The low levels of HeH₇⁸⁺ as a hexagonal umbrella

Nucleus 1 (charge 2) is at (0,0,0); nuclei 2–7 (charge 1) are at height z = −0.8, 2 from the z axis, at azimuths 0°, 60°, …, 300°; nucleus 8 (charge 1) is at (0,0,2.4). They are held fixed. An electron in ℝ³, at distances r₁, …, r₈ from them, has H = −½Δ − 2/r₁ − 1/r₂ − … − 1/r₈ in atomic units. Which levels lie below −2.88, and in what order?

Bounds are rounded outwards (lower ones down, upper ones up). Gaps come from the printed bounds.

The point group C₆v makes the sites within {2–7} equivalent. Its 6 symmetry sectors are named here by a function that belongs to each, about the centroid, (s) being the invariant one and φ the azimuth; (x,y) and (xy) are 2-fold. The second level of (s) is called 2(s). One s orbital on each of the 8 sites spans 3×(s), (x,y), (xy) and (cos 3φ), and the 24 p orbitals span 4×(s), 5×(x,y), 3×(xy), 2×(cos 3φ), (sin 3φ) and (sin 6φ).

The table gives the distances Rᵢⱼ and, from their unrounded values, the potential of the other charges Zⱼ and ⟨H⟩ (rounded up) in each nucleus's own 1s orbital.
site | to 1 | to 2 | to 3 | to 4 | to 5 | to 6 | to 7 | to 8 | Σ Zⱼ/Rᵢⱼ | 1s energy
1 | 0 | 2.15 | 2.15 | 2.15 | 2.15 | 2.15 | 2.15 | 2.4 | 3.20 | −5.19
2 | 2.15 | 0 | 2 | 3.46 | 4 | 3.46 | 2 | 3.77 | 3.02 | −3.42
8 | 2.4 | 3.77 | 3.77 | 3.77 | 3.77 | 3.77 | 3.77 | 0 | 2.42 | −2.89

By Birman–Schwinger, the levels below −(2.4)²/2 are as many as the eigenvalues above 2.4 of Σ ZᵢPᵢₙ/n, where Zᵢ is site i's charge and Pᵢₙ projects on its shell n of Sturmians (hydrogen orbitals with exponent 2.4) in the inner product of −½Δ + 2.88. Past shell N, replacing 1/n by 0 can only lower that count, and by 1/(N+1) only raise it. The larger count is finite once 9/(N+1) < 2.4, from N = 3 on. Interval arithmetic gives these numbers of levels in each sector, and of states in all:
N | (s) | (x,y) | (xy) | others | states | time
2 | ≥0 | ≥0 | ≥0 | ≥0 | ≥0 | 20 ms
3 | 1–11 | 0–8 | 0–5 | 0–6 | 1–43 | 60 ms
4 | 1–5 | 0–2 | 0–1 | 0–1 | 1–12 | 70 ms
6 | 3 | 1 | 0–1 | 0 | 5–7 | 0.1 s
8 | 3 | 1 | 1 | 0 | 7 | 0.3 s
So exactly 7 states, not counting spin, lie below −2.88.

Moving the exponent from 2.4 until a count changes encloses each level E.
level | N=4 (0.2 s) | N=8 (0.5 s) | N=13 (5.8 s) | functions | last gap/(−E)
1(s) | [−5.96, −4.15] | [−5.29, −5.12] | [−5.235, −5.189] | 695 | 0.9%
2(s) | [−4.19, −2.71] | [−3.733, −3.637] | [−3.704, −3.680] | 695 | 0.7%
3(s) | [−3.59, −2.21] | [−3.250, −3.194] | [−3.234, −3.221] | 695 | 0.4%
1(x,y) | [−4.04, −2.80] | [−3.746, −3.711] | [−3.7358, −3.7284] | 1095 | 0.2%
1(xy) | [−3.66, −1.90] | [−3.107, −3.026] | [−3.087, −3.073] | 1083 | 0.5%
Of 7 pairs of levels in different sectors, these columns order 2, 6 and 7. N = 13 proves 1(s) < 1(x,y) < 2(s) < 3(s) < 1(xy). For the ground level, the first table's −5.19 is a better ceiling.

The first excitation, to 1(x,y), costs between 1.45 and 1.51.

With all lengths times 2, N = 13 gives 1(s) in [−3.70, −3.48], 1(x,y) in [−2.201, −2.184], 2(s) in [−2.255, −2.216], 3(s) in [−2.016, −1.999] and 1(xy) in [−2.017, −1.976]. So on the way 1(x,y) crosses 2(s).